The Neumann gap of a polyomino of 25 squares

· · · · A B C · ·
· · · · · D · · ·
· E F G H I J K L
M N O P Q R · · ·
S · T U V · · · ·
· · W X · · · · ·
· · · Y · · · · ·

With ∂ψ/∂n = 0 on the boundary of these 25 unit squares, the continuum −∇² has λ₁ = 0. Bound λ₂. Does the Payne–Weinberger bound for convex regions survive?

Bounds are rounded outwards (lower ones down, upper ones up). Widths and ratios come from the printed bounds.

Let m be the mean of ψ on a square. Over adjacent pairs, Σ(m − m′)² ≤ ∫|∇ψ|², and the variance within the squares is at most ∫|∇ψ|²/π². Adding the variances between and within them gives 1/λ₂ ≤ 1/a + 1/π², where a is the gap of the squares' graph Laplacian.

Dropping EN, FO, HQ, IR, TU, UV and WX leaves a tree. Join every pair of squares by its path. By Cauchy–Schwarz, 25/a is at most the largest total length of the paths through one link.

link | smaller side | sizes | each side's summed distances to it | total length
GP | ABCDEFGHIJKL | 12, 13 | 35, 26 | 12×13 + 13×35 + 12×26 = 923
GH | ABCDHIJKL | 9, 16 | 23, 42 | 9×16 + 16×23 + 9×42 = 890
HI | ABCDIJKL | 8, 17 | 15, 58 | 8×17 + 17×15 + 8×58 = 855
OP | MNOSTW | 6, 19 | 9, 58 | 6×19 + 19×9 + 6×58 = 633
DI | ABCD | 4, 21 | 5, 81 | 4×21 + 21×5 + 4×81 = 513
BD | ABC | 3, 22 | 2, 102 | 3×22 + 22×2 + 3×102 = 416
IJ | JKL | 3, 22 | 3, 84 | 3×22 + 22×3 + 3×84 = 384
NO | MNS | 3, 22 | 3, 80 | 3×22 + 22×3 + 3×80 = 372
PU | UXY | 3, 22 | 3, 67 | 3×22 + 22×3 + 3×67 = 333
PQ | QRV | 3, 22 | 2, 68 | 3×22 + 22×2 + 3×68 = 314
JK | KL | 2, 23 | 1, 106 | 2×23 + 23×1 + 2×106 = 281
MN | MS | 2, 23 | 1, 102 | 2×23 + 23×1 + 2×102 = 273
UX | XY | 2, 23 | 1, 89 | 2×23 + 23×1 + 2×89 = 247
OT | TW | 2, 23 | 1, 83 | 2×23 + 23×1 + 2×83 = 235
FG | EF | 2, 23 | 1, 71 | 2×23 + 23×1 + 2×71 = 211
KL | L | 1, 24 | 0, 129 | 24 + 129 = 153
AB | A | 1, 24 | 0, 125 | 24 + 125 = 149
BC | C | 1, 24 | 0, 125 | 24 + 125 = 149
MS | S | 1, 24 | 0, 125 | 24 + 125 = 149
XY | Y | 1, 24 | 0, 112 | 24 + 112 = 136
TW | W | 1, 24 | 0, 106 | 24 + 106 = 130
EF | E | 1, 24 | 0, 94 | 24 + 94 = 118
QR | R | 1, 24 | 0, 91 | 24 + 91 = 115
QV | V | 1, 24 | 0, 91 | 24 + 91 = 115

So a ≥ 25/923 and λ₂ ≥ 0.0270. The full Laplacian has the diagonal (1, 3, 1, 2, 2, 3, 3, 3, 4, 2, 2, 1, 2, 3, 4, 4, 4, 2, 1, 3, 4, 2, 2, 3, 1). With 0.0911 taken off it, the pivots are 0.909, 1.81, 0.356, 0.497, 1.91, 2.39, 2.49, 2.51, 1.50, 1.24, 1.10, 0.0029, 1.91, 1.62, 1.71, −2.90, 33.3, 16.7, 0.151, 2.18, 2.75, 1.25, 1.27, 1.10, 0.0017. Only P's is negative, so a > 0.0911 and λ₂ ≥ 0.0902. From above, try a bilinear ψ with these corner values:

  ·   ·   ·   ·  23  22  22  22   ·   ·
  ·   ·   ·   ·  23  20  20  23   ·   ·
  · −14 −12  −8  −2   9  14  17  21  22
−17 −15 −12  −8  −3   3   9  17  21  22
−18 −17 −12  −9  −5  −1   4   ·   ·   ·
−18 −19 −11 −10  −8  −5   ·   ·   ·   ·
  ·   · −11 −11 −11   ·   ·   ·   ·   ·
  ·   ·   · −12 −12   ·   ·   ·   ·   ·

Summed from A to Y, ∫|∇ψ|² = (34 + 24 + 24 + 496 + 40 + 96 + 184 + 532 + 364 + 244 + 96 + 6 + 28 + 106 + 76 + 136 + 208 + 304 + 10 + 28 + 82 + 148 + 4 + 34 + 6)/6 = 1655/3, ∫ψ² = (17440 + 15888 + 17040 + 9172 + 6340 + 3648 + 1084 + 370 + 2938 + 7426 + 13044 + 16644 + 10114 + 7108 + 3820 + 1474 + 184 + 658 + 11668 + 3982 + 2344 + 886 + 4162 + 3616 + 4764)/36 = 82907/18 and ∫ψ = −5/4. Without its mean, ψ gives λ₂ ≤ 0.120. On triangles of diameter h, Crouzeix–Raviart elements with Liu's correction, and conforming linear ones, give these lower and upper bounds:

h | edges | lower | upper | width/upper | time
1 | 169 | 0.097 | 0.121 | 20% | 10 ms
1/2 | 638 | 0.1036 | 0.1127 | 8.1% | 20 ms
1/4 | 2476 | 0.1062 | 0.1098 | 3.3% | 50 ms
1/8 | 9752 | 0.1072 | 0.1087 | 1.4% | 0.4 s (also bounding λ₃ to λ₆)

The farthest corners are 9 apart across and 3 in height. For a convex region, Payne and Weinberger would give λ₂ ≥ π²/90 ≥ 0.1096. Here that is false: it is 1.01 times the upper bound 0.1087.